Weighted clusters for a compass–Γ-type model on the trellis lattice, K = (1, 1, 1), Γ = 0.2

Spins 1/2 with Pauli matrices σ = (X, Y, Z) sit on the infinite trellis lattice (3³.4²). Its 2D cell has two sites (A1, A2), and A1(1,0) is A1 shifted by (1,0) cells. Each cell's five bonds form three symmetry classes:
class 1, K₁ = 1: x-bond A1–A1(1,0); y-bond A2–A2(1,0) (making chains)
class 2, K₂ = 1: z-bonds A1–A2, A1–A2(1,0) (making chains)
class 3, K₃ = 1: z-bond A1–A2(0,1) (making dimers)
H = Σ K σᵞᵢσᵞⱼ + Γ Σ (σᵅᵢσᵝⱼ + σᵝᵢσᵅⱼ) counts each bond once, with Γ = 0.2. Here γ is the bond's own axis, and α and β are the other two. Bound the ground-state energy per site, e.

Bounds are rounded outwards (lower ones down, upper ones up), and a tiny safety margin can shift even round values. Unless stated otherwise, gaps and percentages come from the printed numbers.

Let k₁, k₂, k₃ be the means of ⟨σᵞσᵞ⟩ over each class and g₁, g₂, g₃ those of ⟨σᵅσᵝ + σᵝσᵅ⟩ over each class. Then e = k₁ + k₂ + 0.5 k₃ + 0.2 g₁ + 0.2 g₂ + 0.1 g₃. A symmetry that permutes the bonds' axes permutes X, Y and Z with them, by a rotation that includes time reversal if the permutation is odd. One bond is diagonal in Bell states, with levels −1, −1, 0.6, 1.4. Term by term, e ≥ −(5/2) × 1 = −2.5000.

Any state bounds e from above. These repeat a unit along the given cell vectors, perhaps with commuting or disjoint gates on top, so that interval arithmetic can evaluate them on the infinite lattice.
optimized unit | repeated by | e ≤
two unentangled spins | (1,0) (0,1) | −1.5324
two spins with 5 commuting gates exp(−iθSᶻSᶻ), one a bond, in local axes | (1,0) (0,1) | −1.6051
one 16-site cluster | (4,0) (2,−2) | −1.5897
one 16-site cluster joined by three 4-site gates | (4,0) (2,−2) | −1.6085

For Anderson's cluster bound, spread one cell's total couplings, 2 for k₁, 2 for k₂, 1 for k₃, 0.4 for g₁, 0.4 for g₂ and 0.2 for g₃, over the matching terms in a cluster, to make an operator W. Averaged over its symmetry copies, ⟨W⟩ = 2e in the ground state, so e ≥ λ/2 for its lowest eigenvalue λ. The weights can be tuned, and other terms added with weights that cancel over equivalent places, since neither changes that average. These are four of 28 clusters tried with tuned weights, each the best trade-off of bound and simplicity in its size range, except III, picked as a weaker contrast:
I, A1 with its five neighbours: A1, A2(0,1), A2, A2(1,0), A1(1,0), A1(−1,0)
II, A1 with its five neighbours and two further sites: A1, A2(0,1), A2, A2(1,0), A1(1,0), A1(−1,0), A2(−1,0), A2(2,0)
III, a square with two of its ten neighbours and two further sites: A1, A1(1,0), A2(1,1), A2(0,1), A1(0,1), A2(1,0), A1(1,−1), A2(0,2)
IV, a triangle with six of its seven neighbours and two further sites: A1, A2, A2(1,0), A1(1,0), A1(−1,0), A2(−1,0), A2(2,0), A1(0,−1), A1(1,−1), A1(−1,−1), A1(2,−1)

The table has certified lower bounds on e, with the number of free weights in brackets. The gap is from a row's best bound to the best trial state's energy, relative to that energy's magnitude, 1.6085.
cluster | sites | bonds by class | equal weights | tuned weights | added pair terms | gap | seconds
I | 6 | 3+4+1 | −1.6910 | −1.6898 (4) | −1.6569 (32) | 3.0% | 0.3
II | 8 | 5+6+1 | −1.6797 | −1.6527 (8) | −1.6380 (73) | 1.8% | 8
III | 8 | 2+4+4 | −1.8300 | −1.7652 (2) | −1.7110 (25) | 6.4% | 0.6
IV | 11 | 8+6+4 | −1.6762 | −1.6219 (14) | not run | 0.83% | 9
On IV, tuned weights close 80% of the gap from −1.6762. The 6 sites of I beat the 8 of III by 0.0541.

Number the sites of II from 1 to 8. Each row's terms share its weight evenly.
for | terms | equal weight | mean in a ground state of that W | tuned weight
k₁ | 1–5, 1–6 | 0.8 | −0.218 | 1.15
k₁ | 3–4 | 0.4 | −0.350 | 0.42
k₁ | 3–7, 4–8 | 0.8 | −0.419 | 0.43
k₂ | 1–3, 1–4 | 2/3 | −0.810 | 1.17
k₂ | 3–6, 4–5 | 2/3 | −0.821 | 0.68
k₂ | 5–8, 6–7 | 2/3 | −0.858 | 0.15
k₃ | 1–2 | 1 | −0.944 | 1
g₁ | 1–5, 1–6 | 0.16 | −0.211 | 0.22
g₁ | 3–4 | 0.08 | −0.223 | 0.13
g₁ | 3–7, 4–8 | 0.16 | −0.206 | 0.05
g₂ | 1–3, 1–4 | 2/15 | −0.028 | 0.42
g₂ | 3–6, 4–5 | 2/15 | −0.050 | 0.05
g₂ | 5–8, 6–7 | 2/15 | −0.038 | −0.07
g₃ | 1–2 | 0.2 | −0.038 | 0.2
Equal weights let k₁ be −0.419 on 3–7 but −0.218 on the equivalent 1–5. Tuning gives these two terms the weights 0.22 and 0.58, and both means become −0.280 in a mixture of the tuned W's lowest states. With these rounded weights, interval Cholesky factorization proves W ≥ −3.3053, so e ≥ −1.6527.

That optimum still tells apart operators that the lattice makes equivalent. Added terms equalize the sets (a), (b) and (c) in turn, each the best of up to four tried, using seven of the 65 further free weights.
set | added terms | mean just before its turn | weight
(a) | X₂Z₅, X₂Z₆ | −0.006 | −0.102
(a) | Z₂Y₅, Z₂Y₆ | 0.203 | 0.102
(b) | Z₃Z₈, Z₄Z₇ | 0.851 | −0.295
(b) | Z₅Z₆ | 0.894 | 0.295
(c) | Y₁Z₃, Y₁Z₄ | 0.087 | −0.044
(c) | Z₁X₃, Z₁X₄ | 0.121 | 0.05
(c) | X₃Z₆, X₄Z₅ | 0.112 | −0.109
(c) | Z₄Y₅, Z₃Y₆ | 0.150 | 0.004
(c) | Y₅Z₈, Y₆Z₇ | 0.161 | 0.084
(c) | Z₆X₇, Z₅X₈ | 0.120 | 0.015
The 14 earlier weights are now 0.98, 0.5, 0.52, 1.236, 0.831, −0.067, 1, 0.24, 0.113, 0.047, 0.231, 0.111, 0.058, 0.2. With this rounding, W ≥ −3.2814, so e ≥ −1.6407, a gain of 0.012. With unrounded weights, the three steps bring 51%, 36% and 13% of the gain. The table's −1.6380 comes from a separate certificate, with all 73 free weights tuned to seven decimals.

The best lower bound is the table's entry for IV with tuned weights, whose certificate isn't printed. So −1.6219 ≤ e ≤ −1.6085, which is 0.0761 to 0.0895 below the unentangled state's −1.5324. Diagonalizing 16 sites with periods (4,0) (1,−2) gives an uncertified −1.6136.
uncertified mean | optimum of cluster IV | best trial state | difference × coefficient in e
k₁ | −0.2124 | −0.1643 | 0.0481
k₂ | −0.9065 | −0.9282 | −0.0217
k₃ | −0.8962 | −0.9262 | −0.0150
g₁ | −0.2211 | −0.2291 | −0.0016
g₂ | −0.0281 | −0.0246 | 0.0007
g₃ | −0.0504 | −0.0229 | 0.0028
The last column adds up to 0.0133, which differs from cluster IV's gap of 0.0134 owing to rounding.

Retuning cluster II, without added terms, at other values of Γ gives these bounds, beside some of its uncertified means:
Γ | e ≥ | g₁ | g₂ | g₃
−0.4 | −1.6927 | 0.27 | −0.02 | 0.08
−0.2 | −1.6446 | 0.16 | −0.004 | 0.05
0 | −1.6221 | 0.0002 | 0.0001 | 0.02
0.4 | −1.7447 | −0.48 | −0.12 | −0.08
0.6 | −1.9172 | −0.74 | −0.26 | −0.18
1 | −2.5001 | −1.00 | −0.50 | −0.50
Used as a trial state at another Γ, the original ground state has energy e + (g₁ + g₂ + 0.5 g₃)(Γ − 0.2), which can't be below that row's bound. Since e ≤ −1.6085, Γ = 0.4 gives g₁ + g₂ + 0.5 g₃ ≥ (−1.7447 + 1.6085)/0.2 ≥ −0.681 and Γ = 0 gives g₁ + g₂ + 0.5 g₃ ≤ (−1.6221 + 1.6085)/(−0.2) ≤ 0.068.